A ladder of bounds on the lowest ¹Ag, ³Bu and ¹Bu levels of He₂H₂⁴⁺ (R × 2R rectangle, R = 1.5 bohr)

Two electrons move in the continuum around fixed nuclei: He(1), H(1), He(2) and H(2) go round a rectangle, whose side He(1)–H(1) is R and whose side H(1)–He(2) is 2R, where R = 1.5. In atomic units Ĥ = h₁ + h₂ + 1/r₁₂, with h = −∇²/2 − 2/r_He(1) − 1/r_H(1) − 2/r_He(2) − 1/r_H(2). Energies omit the nuclear repulsion, 2·2/1.5 + 2·2/3 + 1/3.354 + 4/3.354 ≈ 5.491. The point group is C2h, with He(1) at (1.68, 0, 0), H(1) at (1.01, 1.34, 0), He(2) at (−1.68, 0, 0) and H(2) at (−1.01, −1.34, 0). In each of the sectors ¹Ag (totally symmetric), ³Bu (transforming like x) and ¹Bu, the levels are E₀ ≤ E₁ ≤ …, with each multiplet counted once. Enclose E₀.

Bounds are rounded outwards (lower ones and ρ down, upper ones up). Percentage gaps come from the printed numbers.

The simplest bound unites the centres. With the hydrogen-like g_A = −∇²/2 − 6/r_A, h = (1/3)g_He(1) + (1/6)g_H(1) + (1/3)g_He(2) + (1/6)g_H(2), so dropping the repulsion and filling each g's shells gives at least −36 for singlets (1s²) and −22.5 for triplets (1s 2s). The states of h below −1.04 are counted by the eigenvalues above 1 of its Birman–Schwinger kernel. Expanding that in 1540 Sturmians, with a bound on the rest, shows that eigenvalue number 21 is at most 0.963, so there are only 20: 7×ag + 7×bu + 4×au + 2×bg. Gaussian orbitals |i⟩ approximate those, and bg + 2×ag + 3×bu + au more allow for correlation. Bounds on their residuals prove h ≥ Σ eᵢ|i⟩⟨i| − 1.04(1 − P), where P projects on all 27. These are the main ones used below, with their radius about the centre of charge, their mean inverse distance from each kind of centre (which shows where they sit) and their e:

orbital | √⟨r²⟩ | ⟨1/r_He(1)⟩ | ⟨1/r_H(1)⟩ | e
1ag | 1.75 | 1.09 | 0.55 | −3.679
1bu | 1.81 | 1.15 | 0.54 | −3.612
2ag | 1.80 | 0.67 | 0.68 | −2.394
2bu | 1.98 | 0.53 | 0.76 | −2.380
3ag | 2.1 | 0.52 | 0.62 | −1.982

¹Ag has 9·10/2 (ag⊗ag) + 10·11/2 (bu⊗bu) + 5·6/2 (au⊗au) + 3·4/2 (bg⊗bg) = 121 configurations. ³Bu has 9·10 (ag⊗bu) + 5·3 (au⊗bg) = 105 configurations. ¹Bu has 9·10 (ag⊗bu) + 5·3 (au⊗bg) = 105 configurations. Without repulsion a configuration has its bare energy, the sum of its e. A state with an electron outside P is only known to lie above −3.679 − 1.04 = −4.719, a ceiling on every bound from these orbitals. Bazley's projection restores part of the repulsion: by Cauchy–Schwarz, 1/r₁₂ is at least the operator that is (Q r₁₂ Q)⁻¹ on a set Q of configurations and 0 elsewhere, so that replacement lowers every level.

Alone in Q, a configuration is lifted by 1/⟨r₁₂⟩, which is less than its true ⟨1/r₁₂⟩, while the others stay at their bare energies. The lowest few are:

sector | configuration | bare | ⟨r₁₂⟩ | bare + 1/⟨r₁₂⟩ | ⟨1/r₁₂⟩
¹Ag | (1ag)² | −3.679 − 3.679 = −7.358 | 2.167 | −6.90 | 0.751
¹Ag | (1bu)² | −3.612 − 3.612 = −7.224 | 2.214 | −6.77 | 0.787
¹Ag | 1ag 2ag | −3.679 − 2.394 = −6.073 | 2.242 | −5.63 | 0.665
¹Ag | 1bu 2bu | −3.612 − 2.380 = −5.992 | 2.456 | −5.58 | 0.554
³Bu | 1ag 1bu | −3.679 − 3.612 = −7.291 | 3.256 | −6.98 | 0.324
³Bu | 1ag 2bu | −3.679 − 2.380 = −6.059 | 2.568 | −5.67 | 0.460
³Bu | 1bu 2ag | −3.612 − 2.394 = −6.006 | 2.486 | −5.60 | 0.484
³Bu | 1bu 3ag | −3.612 − 1.982 = −5.594 | 2.655 | −5.22 | 0.471
¹Bu | 1ag 1bu | −3.679 − 3.612 = −7.291 | 1.128 | −6.40 | 1.21
¹Bu | 1ag 2bu | −3.679 − 2.380 = −6.059 | 2.326 | −5.63 | 0.577
¹Bu | 1bu 2ag | −3.612 − 2.394 = −6.006 | 2.203 | −5.55 | 0.660
¹Bu | 1bu 3ag | −3.612 − 1.982 = −5.594 | 2.464 | −5.19 | 0.554

With Q made of all configurations of the lowest orbitals (31 s in all), each sector's first two levels are bounded as follows:

orbitals | size of Q in ¹Ag | E₀ ≥ | E₁ ≥ | size of Q in ³Bu | E₀ ≥ | E₁ ≥ | size of Q in ¹Bu | E₀ ≥ | E₁ ≥
1 | 1 | −7.224 | −6.897 | 0 | −7.291 | −6.059 | 0 | −7.291 | −6.059
2 | 2 | −6.990 | −6.397 | 1 | −6.984 | −6.059 | 1 | −6.405 | −6.059
3 | 4 | −6.988 | −6.381 | 2 | −6.981 | −6.059 | 2 | −6.392 | −6.059
4 | 6 | −6.988 | −6.375 | 4 | −6.981 | −5.702 | 4 | −6.386 | −5.675
6 | 10 | −6.985 | −6.371 | 6 | −6.978 | −5.698 | 6 | −6.383 | −5.671
9 | 18 | −6.982 | −6.355 | 13 | −6.975 | −5.695 | 13 | −6.366 | −5.671
13 | 34 | −6.982 | −6.350 | 27 | −6.975 | −5.693 | 27 | −6.359 | −5.667
20 | 69 | −6.981 | −6.344 | 57 | −6.974 | −5.689 | 57 | −6.353 | −5.663
23 | 88 | −6.979 | −6.328 | 76 | −6.972 | −5.688 | 76 | −6.338 | −5.662
27 | 121 | −6.979 | −6.304 | 105 | −6.972 | −5.687 | 105 | −6.313 | −5.660

For a normalized ψ of K symmetrized correlated Gaussians, λ = ⟨Ĥ⟩ is an upper bound and r = (Ĥ − λ)ψ is the residual. If λ < ρ ≤ E₁, then (Ĥ − E₀)(Ĥ − ρ) ≥ 0, which gives Temple's E₀ ≥ λ − ‖r‖²/(ρ − λ). Even with half its kinetic energy, h is certified to stay above −6.8. So with T the electrons' kinetic energy and any s > 0, Ĥ + c ≥ (T + s)/2 for c = 13.6 + s/2. Dividing the product by Ĥ + c discounts the residual's short wavelengths, and gives the weighted bound E₀ ≥ λ − μ(ρ + c)/(ρ − λ) for a certified μ ≥ 2⟨r|(T + s)⁻¹|r⟩. Both norms are rounded up far enough to cover the rounding of λ.

¹Ag has ρ = −6.304, s = 2 and c = 14.6:

K | λ | ‖r‖² | μ | Temple's bound | weighted bound | seconds
4 | −6.931 | 5.62 | 0.0828 | −15.90 | −8.027 | 0.3
8 | −6.964 | 2.83 | 0.0182 | −11.26 | −7.193 | 0.6
16 | −6.9719 | 1.83 | 0.00484 | −9.72 | −7.0321 | 1.3
32 | −6.9736 | 0.871 | 0.000915 | −8.28 | −6.9850 | 2.7
64 | −6.97400 | 0.369 | 0.000120 | −7.525 | −6.97549 | 8.3
128 | −6.974041 | 0.139 | 1.41×10⁻⁵ | −7.182 | −6.974216 | 27
256 | −6.9740457 | 0.0680 | 1.84×10⁻⁶ | −7.076 | −6.9740685 | 110

In the last row ρ − λ = 0.6700457, so the weighted bound subtracts 1.84×10⁻⁶·8.296/0.6700457 ≤ 0.0000228.

³Bu has ρ = −5.687, s = 5 and c = 16.1:

K | λ | ‖r‖² | μ | Temple's bound | weighted bound | seconds
4 | −6.928 | 5.58 | 0.0645 | −11.43 | −7.470 | 0.3
8 | −6.960 | 2.77 | 0.0136 | −9.14 | −7.072 | 0.5
16 | −6.9666 | 1.27 | 0.00251 | −7.960 | −6.9871 | 1.1
32 | −6.96772 | 0.643 | 0.000475 | −7.470 | −6.97159 | 3.1
64 | −6.967911 | 0.342 | 5.75×10⁻⁵ | −7.235 | −6.968379 | 8.5
128 | −6.9679322 | 0.135 | 6.20×10⁻⁶ | −7.074 | −6.9679827 | 27
256 | −6.96793441 | 0.0687 | 9.13×10⁻⁷ | −7.0216 | −6.96794184 | 100

In the last row ρ − λ = 1.28093441, so the weighted bound subtracts 9.13×10⁻⁷·10.413/1.28093441 ≤ 0.00000743.

¹Bu has ρ = −5.66, s = 5 and c = 16.1:

K | λ | ‖r‖² | μ | Temple's bound | weighted bound | seconds
4 | −6.182 | 4.58 | 0.0761 | −14.96 | −7.704 | 0.3
8 | −6.213 | 2.71 | 0.0263 | −11.12 | −6.710 | 0.6
16 | −6.229 | 1.97 | 0.00786 | −9.70 | −6.374 | 1.2
32 | −6.2327 | 0.938 | 0.00196 | −7.88 | −6.2685 | 2.8
64 | −6.23365 | 0.398 | 0.000316 | −6.928 | −6.23941 | 8.1
128 | −6.233778 | 0.166 | 4.11×10⁻⁵ | −6.524 | −6.234526 | 27
256 | −6.2337938 | 0.0867 | 5.08×10⁻⁶ | −6.385 | −6.2338863 | 98

In the last row ρ − λ = 0.5737938, so the weighted bound subtracts 5.08×10⁻⁶·10.44/0.5737938 ≤ 0.0000925.

Here are the lower bounds together. In brackets is each one's gap to the best upper bound, relative to the ionization energy (the ion's ground energy, from a separate trial function, less this level's upper bound: −3.678 + 6.974 = 3.296 for ¹Ag, −3.678 + 6.967 = 3.289 for ³Bu, −3.678 + 6.233 = 2.555 for ¹Bu).

method | ¹Ag | ³Bu | ¹Bu
united centres | −36 (881%) | −22.5 (472%) | −36 (1165%)
bare | −7.358 (12%) | −7.291 (9.8%) | −7.291 (41%)
Bazley, one configuration | −7.224 (7.6%) | −6.984 (0.49%) | −6.405 (6.7%)
Bazley, 27 orbitals | −6.979 (0.15%) | −6.972 (0.12%) | −6.313 (3.1%)
Temple | −7.076 (3.1%) | −7.0216 (1.6%) | −6.385 (5.9%)
weighted | −6.9740685 (0.00069%) | −6.96794184 (0.00023%) | −6.2338863 (0.0036%)
E₀ ∈ | [−6.9740685, −6.9740457] | [−6.96794184, −6.96793441] | [−6.2338863, −6.2337938]

³Bu − ¹Ag is in [0.00610386, 0.00613409], and the first row whose bound on ³Bu proves that order is "Bazley, 27 orbitals". ¹Bu − ¹Ag is in [0.7401594, 0.7402747], and the first row whose bound on ¹Bu proves that order is "Bazley, one configuration". Adding at least 5.490 for the centres puts ¹Ag above −1.485, at least 2.515 above separated ground-state He⁺ + He⁺ + H⁺ + H⁺ (−2 − 2 = −4). Adding at least 5.490 for the centres puts ³Bu above −1.478, at least 2.522 above separated ground-state He⁺ + He⁺ + H⁺ + H⁺. The lowest triplet is ³Bu, as the same methods give ³Ag ≥ −5.669, ³Au ≥ −5.274 and ³Bg ≥ −5.213. The last trial functions have these means, which are not bounds (Σ runs over the electrons, and equivalent centres are averaged):

state | kinetic energy | r₁₂ | 1/r₁₂ | Σ1/r_He(1) | Σ1/r_H(1)
¹Ag | 3.850 | 3.28 | 0.323 | 2.241 | 1.091
³Bu | 3.908 | 3.31 | 0.317 | 2.254 | 1.089
¹Bu | 2.925 | 1.46 | 0.909 | 1.946 | 1.143